A relativistic kinetic energy with a linear potential in two dimensions

(a) A particle in two dimensions has H = √(p² + M²) + V with M = 2 and V = 2r (ħ = c = 1). Enclose its lowest energy E₀.
(b) As in (a), with V = 9r.

Bounds are rounded outwards (lower ones down, upper ones up). Gaps and percentages come from the rounded numbers as printed.

(a) As e^(−t|p|) preserves positivity, Barta's |p| ≥ (|p|φ)/φ holds for φ > 0. On the Poisson kernel b(b² + r²)^(−3/2), and on its integral over b, |p| acts as −∂/∂b. By Cauchy–Schwarz, √(p² + M²) ≥ k|p| + M√(1 − k²) for 0 ≤ k ≤ 1.

φ = (1/9 + r²)^(−1/2) gives |p| ≥ (1/3)/(1/9 + r²). With k = 3/5 and U = V + (3/5)((1/3)/(1/9 + r²)),
  (9r² + 1)(U − 91/60) = 18r³ − 273r²/20 + 2r + 17/60 = (r − 5/12)²(18r + 27/20) + 47/960 ≥ 0
so E₀ ≥ 91/60 + 8/5 = 187/60 > 3.116.

φ = (4/9 + r²)^(−3/2) gives |p| ≥ (4/3 − 3r²/2)/(4/9 + r²). With k = 3/5 and U = V + (3/5)((4/3 − 3r²/2)/(4/9 + r²)),
  (9r² + 4)(U − 53/30) = 18r³ − 24r² + 8r + 2/15 = 18r(r − 2/3)² + 2/15 ≥ 0
so E₀ ≥ 53/30 + 8/5 = 101/30 > 3.366.

Upper bound. The state ψ = e^(−a²r²/2) has ⟨H⟩ ≤ √(a² + 4) + √π/a, by concavity of the root. That is least near a = 1.66, and a = 3/2 gives E₀ ≤ 5/2 + 2√π/3 < 3.682.

So 3.366 ≤ E₀ ≤ 3.682, a gap of 20% of the height above M + min V (1.61). Numerically (uncertified) E₀ ≈ 3.6056. On the same scale the lower bounds 3.116 and 3.366 miss it by 30% and 15%, and the upper by 4.7%.

(b) φ = (1/36 + r²)^(−1/2) gives |p| ≥ (1/6)/(1/36 + r²). With k = 4/5 and U = V + (4/5)((1/6)/(1/36 + r²)),
  (36r² + 1)(U − 11/3) = 324r³ − 132r² + 9r + 17/15 = 324r(r − 1/4)² + 30(r − 3/16)² + 151/1920 ≥ 0
so E₀ ≥ 11/3 + 6/5 = 73/15 > 4.86.

φ = (121/900 + r²)^(−3/2) gives |p| ≥ (11/15 − 30r²/11)/(121/900 + r²). With k = 4/5 and U = V + (4/5)((11/15 − 30r²/11)/(121/900 + r²)),
  (900r² + 121)(U − 48/11) = 8100r³ − 64800r²/11 + 1089r = 8100r(r − 4/11)² + 2169r/121 ≥ 0
so E₀ ≥ 48/11 + 6/5 = 306/55 > 5.56.

Upper bound. The state ψ = e^(−a²r²/2) has ⟨H⟩ ≤ √(a² + 4) + 9√π/(2a), by concavity of the root. That is least near a = 3.08, and a = 37/12 gives E₀ ≤ √1945/12 + 54√π/37 < 6.27.

So 5.56 ≤ E₀ ≤ 6.27, a gap of 18% of the height above M + min V (4.02). Numerically (uncertified) E₀ ≈ 6.021. On the same scale the lower bounds 4.86 and 5.56 miss it by 29% and 11%, and the upper by 6.2%.